Certifying the spin gap of a C₁₂H₁₂ hydrocarbon with one square in the Pariser–Parr–Pople model

The molecule is C₁₂H₁₂, with the SMILES C=CC=C(C(=C)C=C)C1=CC=C1. Its 12 carbons, numbered in that order, have one π orbital each, and the 12 bonds are 1–2–3–4–5–6, 7–8, 9–10–11–12, 4–9, 5–7 and 9–12. The Hamiltonian is H = −t Σ hᵢⱼ + U Σ nᵢ↑nᵢ↓ + Σ Vᵢⱼ(nᵢ − 1)(nⱼ − 1), where hᵢⱼ = Σσ (c†ᵢσ cⱼσ + h.c.) hops along a bond. Here t = 2.4 eV and U = 8 eV. The geometry is idealized as flat, with bonds of 1.4 Å, regular rings, radial bonds from the rings and 120° angles in the chains; 1–2–3–4, 2–3–4–5, 3–4–5–6, 3–4–9–10 and 4–5–7–8 are trans. The last sum has each pair of atoms once. At r Å apart, Vᵢⱼ is the screened form U/(2√(1 + 0.6117r²)) rounded to 0.01 eV, which at the shortest distances gives 2.70 eV at 1.40 Å, 2.17 eV at 1.98 Å and 1.87 eV at 2.42 Å.

For 12 π electrons in this finite lattice model, E(S) is the lowest energy with total spin S. Which spin lies lowest, and by how much?

Bounds are rounded outwards (lower ones down, upper ones up). Gaps and ratios come from the rounded numbers.

The Hückel levels are ±5.583, ±4.389, ±3.564, ±2.126, ±1.213 and 0 (twice) eV, so 12 free electrons leave an open shell, with two in the two orbitals at 0 eV. That level is spanned by |1⟩ − |3⟩ + |9⟩ − |11⟩ and |10⟩ − |12⟩, which share no atom. Atoms 1, 3, 5, 8, 9 and 11 form one sublattice, against six in the other, so Ovchinnikov's rule suggests S = 0. The table has the first four of the seven possible spins.

S | multiplets | free electrons | E(S) ≤ (Lanczos vector)
0 | 226,512 | −33.75 | −21.581
1 | 382,239 | −33.75 | −21.282
2 | 196,625 | −31.32 | −19.748
3 | 44,044 | −27.07 | −17.124

The trial states suggest Δ = E(1) − E(0) ≈ 0.299 eV, but a positive lower bound on Δ needs a lower bound on E(1) above −21.581 eV. We minimize ⟨H⟩ over moments for which ⟨A†B⟩ is a positive semidefinite matrix, and verify the dual solution in interval arithmetic. The sector enters as ⟨A†Z⟩ = 0 for Z = Σnᵢ − 12 and the total Sᶻ − S and S⁺, which annihilate a multiplet's top state. Moments are averaged over particle–hole conjugation. Rung 0 draws A and B from 1, cᵢσ, nᵢ, nᵢ↑nᵢ↓, cᵢ↑cᵢ↓ and the spins Sᵢ, and each later rung adds a family, all together with adjoints, spin-rotated images and i ↔ j.

rung | added | moments | seconds | E(0) ≥ | E(1) ≥ | Δ ≥ | Δ ≤
0 | – | 312 and 552 | 0.5 | −33.749 | −33.749 | −12.168 | 12.467
1 | nᵢ↓cᵢ↑ on the 12 atoms | 408 and 750 | 0.8 | −24.357 | −23.832 | −2.251 | 3.075
2 | c†ᵢσ cⱼσ′ and cᵢσ cⱼσ′ on the 12 bonds | 873 and 1860 | 6.5 | −23.427 | −22.761 | −1.180 | 2.145
3 | Sᶻᵢcⱼ↑ + S⁻ᵢcⱼ↓ on the 12 bonds | 1215 and 2544 | 14 | −22.238 | −21.933 | −0.352 | 0.956
4 | nᵢcⱼ↑ on the 12 bonds | 1761 and 3649 | 40 | −22.152 | −21.840 | −0.259 | 0.870

No rung proves Δ > 0: the last leaves 0.558 eV between the bounds on E(1), which is 1.9 times the expected gap. The differences of each rung's two lower bounds, 0.525, 0.666, 0.305 and 0.312 eV from rung 1 on, are only estimates. At rung 2, a rotation-invariant mixture with only ⟨S²⟩ ≥ 2 has 873 moments and gives E(1) ≥ −23.389 eV, a loss of 0.628 eV. Keeping Sᶻ = 1 but dropping the condition on S⁺ gives −22.768 eV, a loss of 0.007 eV.

Some uncertified moments at rung 4, beside the trial states', are:

moment | S = 0, optimum | S = 0, trial | S = 1, optimum | S = 1, trial
⟨Sᶻ₁⟩ | 0.000 | 0.000 | 0.172 | 0.183
⟨Sᶻ₂⟩ | 0.000 | 0.000 | −0.040 | −0.063
⟨Sᶻ₃⟩ | 0.000 | 0.000 | 0.148 | 0.182
⟨Sᶻ₄⟩ | 0.000 | 0.000 | −0.010 | −0.047
⟨Sᶻ₅⟩ | 0.000 | 0.000 | 0.008 | 0.016
⟨Sᶻ₆⟩ | 0.000 | 0.000 | 0.047 | −0.026
⟨Sᶻ₇⟩ | 0.000 | 0.000 | 0.001 | −0.006
⟨Sᶻ₈⟩ | 0.000 | 0.000 | 0.016 | 0.010
⟨h₁₂⟩ | 1.421 | 1.503 | 1.381 | 1.438
⟨h₂₃⟩ | 1.034 | 0.943 | 1.075 | 1.016
⟨h₃₄⟩ | 1.154 | 1.209 | 1.072 | 1.079
⟨h₄₅⟩ | 0.776 | 0.708 | 0.812 | 0.712
⟨h₄₉⟩ | 1.024 | 0.970 | 1.056 | 1.099
⟨h₅₆⟩ | 1.441 | 1.490 | 1.382 | 1.488
⟨h₅₇⟩ | 0.782 | 0.739 | 0.803 | 0.739
⟨h₇₈⟩ | 1.593 | 1.620 | 1.574 | 1.620
electrons per orbital at −2.126 | 1.859 | 1.847 | 1.860 | 1.853
electrons per orbital at −1.213 | 1.767 | 1.774 | 1.703 | 1.778
electrons per orbital at 0.000 | 1.000 | 1.000 | 1.000 | 1.000
electrons per orbital at 1.213 | 0.233 | 0.226 | 0.297 | 0.222

For the plain Hubbard model on the same graph, in units of t, the first rungs give these lower bounds on Δ.

model | E(0) ≤ | E(1) ≤ | difference | rung 1 | rung 2 | rung 3
Hubbard, U = 1t | −11.511 | −11.481 | 0.030 | −0.166 | −0.156 | −0.044
Hubbard, U = 2t | −9.463 | −9.370 | 0.093 | −0.453 | −0.403 | −0.100
Hubbard, U = 4t | −6.635 | −6.436 | 0.199 | −0.813 | −0.708 | −0.165